An electron in a disc with a magnetic field, a flux line and a Neumann wall: local-energy bounds

In effective atomic units, H = ½(−i∇ + A)² acts in the 2D continuum region r < 1.5, with ∂ψ/∂r = 0 at r = 1.5. The vector potential A_φ = 2r + 0.25/r describes a uniform field B = 4 and a line of 0.25 flux quanta at the centre. States go as e^(imφ). The wave function is regular at r = 0. Bound E, the second level with m = −2, from both sides. Levels are counted within that sector.

Bounds, including intermediate ones, are rounded outwards (lower ones down, upper ones up). Gaps and shortfalls come from the printed numbers.

Here ½(m/r + A_φ)² = (49/32)/r² − 3.5 + 2r², so the kinetic energy has angular momentum 7/4. Since −3.5 + 2r² ≥ −3.5, and the second level without it is at least 9.017, E ≥ 5.517.

Put r = 1.5x and write the radial function as r^(7/4) f(x). On 0 < x < 1,
  Hf = [−4x f″ − 18f′ − (63x − 81x³)f]/(18x).
The boundary condition is f′(1) = −(7/4)f(1). Any such f with one simple node and a bounded local energy e = Hf/f is the second eigenfunction of H − e, with eigenvalue 0, so E lies between the extremes of e. The node is put at x = 5/7. For e to stay finite, f needs f′(0) = 0 and f″(5/7) = −(63/10)f′(5/7).

Degree 4 allows:
  f = (5 − 7x)(225 + 315x − 1041x² + 533x³) = 1125 − 7410x² + 9952x³ − 3731x⁴,
  f′ = −14820x + 29856x² − 14924x³,
  f″ = −14820 + 59712x − 44772x²,
  18x·Hf = 255165x − 776256x² + 1005675x³ − 626976x⁴ − 365157x⁵ + 806112x⁶ − 302211x⁷,
  e = (17011 − 27935x + 27936x² − 2688x³ − 28107x⁴ + 14391x⁵)/(1350 + 1890x − 6246x² + 3198x³).
Expand both polynomials in x^j(1 − x)^(5 − j):
j | numerator | denominator | ratio
0 | 17011 | 1350 | 12.60
1 | 57120 | 8640 | 6.61
2 | 86306 | 14814 | 5.83
3 | 83620 | 9300 | 8.99
4 | 23640 | 1968 | 12.01
5 | 608 | 192 | 3.17
The denominators are positive, so f has no other zero and e is a weighted mean of the ratios. Rows 5 and 0, rounded outwards, prove 3.16 ≤ E ≤ 12.61.

Degree 6 does better:
  f = (5 − 7x)(50 + 70x − 138x² − 179x³ + 324x⁴ − 119x⁵) = 250 − 1180x² + 71x³ + 2873x⁴ − 2863x⁵ + 833x⁶,
  f′ = −2360x + 213x² + 11492x³ − 14315x⁴ + 4998x⁵,
  f″ = −2360 + 426x + 34476x² − 57260x³ + 24990x⁴,
  18x·Hf = 36170x − 5538x² − 250170x³ + 482237x⁴ − 466503x⁵ + 186120x⁶ + 180234x⁷ − 231903x⁸ + 67473x⁹,
  e = (7234 + 9020x − 37406x² + 44079x³ − 31590x⁴ − 7002x⁵ + 26244x⁶ − 9639x⁷)/(900 + 1260x − 2484x² − 3222x³ + 5832x⁴ − 2142x⁵).
Expand both polynomials in x^j(1 − x)^(7 − j):
j | numerator | denominator | ratio
0 | 7234 | 900 | 8.04
1 | 59658 | 7560 | 7.89
2 | 168628 | 23976 | 7.03
3 | 245539 | 34758 | 7.06
4 | 204256 | 24804 | 8.23
5 | 75856 | 8982 | 8.45
6 | 11514 | 1764 | 6.53
7 | 940 | 144 | 6.53
Rows 6 and 5, rounded outwards, prove 6.52 ≤ E ≤ 8.45. Subdivision sharpens that to 6.52 ≤ E ≤ 8.04, with e least near x = 1.

The next level in the sector is Δ ≈ 11.4 higher. Polynomials that share a numerical solution's node, near x = 0.7215, are fitted to flatten e about its energy. Checked exactly, they give:
degree | lower | upper | gap/Δ | seconds
6 | 7.20 | 7.58 | 0.033 | 0.01
8 | 7.291 | 7.334 | 0.0038 | 0.02
10 | 7.3109 | 7.3136 | 2.4e-4 | 0.03
12 | 7.31219 | 7.31231 | 1.1e-5 | 0.05
15 | 7.312250340 | 7.312250416 | 6.7e-9 | 0.07

At E ≈ 7.312 the eigenfunction's series begins 1 − 4.42x² + 7.85x⁴, and f/250 begins 1 − 4.72x² + 0.284x³ + 11.5x⁴ − 11.5x⁵. The printed f of degree 6 has ⟨r⟩ ≈ 0.9036, against 0.8936 for the eigenfunction (both uncertified). Its bounds are 0.13 Δ apart, while its mean energy is only 3.1e-4 Δ below E (from unrounded values). With the node held at 5/7, the fit of degree 15 gives only 6.85 ≤ E ≤ 7.57, a gap of 0.063 Δ. The comparison bound falls short of the best upper bound by 0.16 Δ (potential's minimum).

Local-energy bounds on the same level with ∂ψ/∂r = −σψ at r = 1.5:
σ | lower | upper
0 | 7.312 | 7.313
0.7 | 7.878 | 7.879
7 | 10.619 | 10.620
∞ (ψ = 0) | 12.590 | 12.591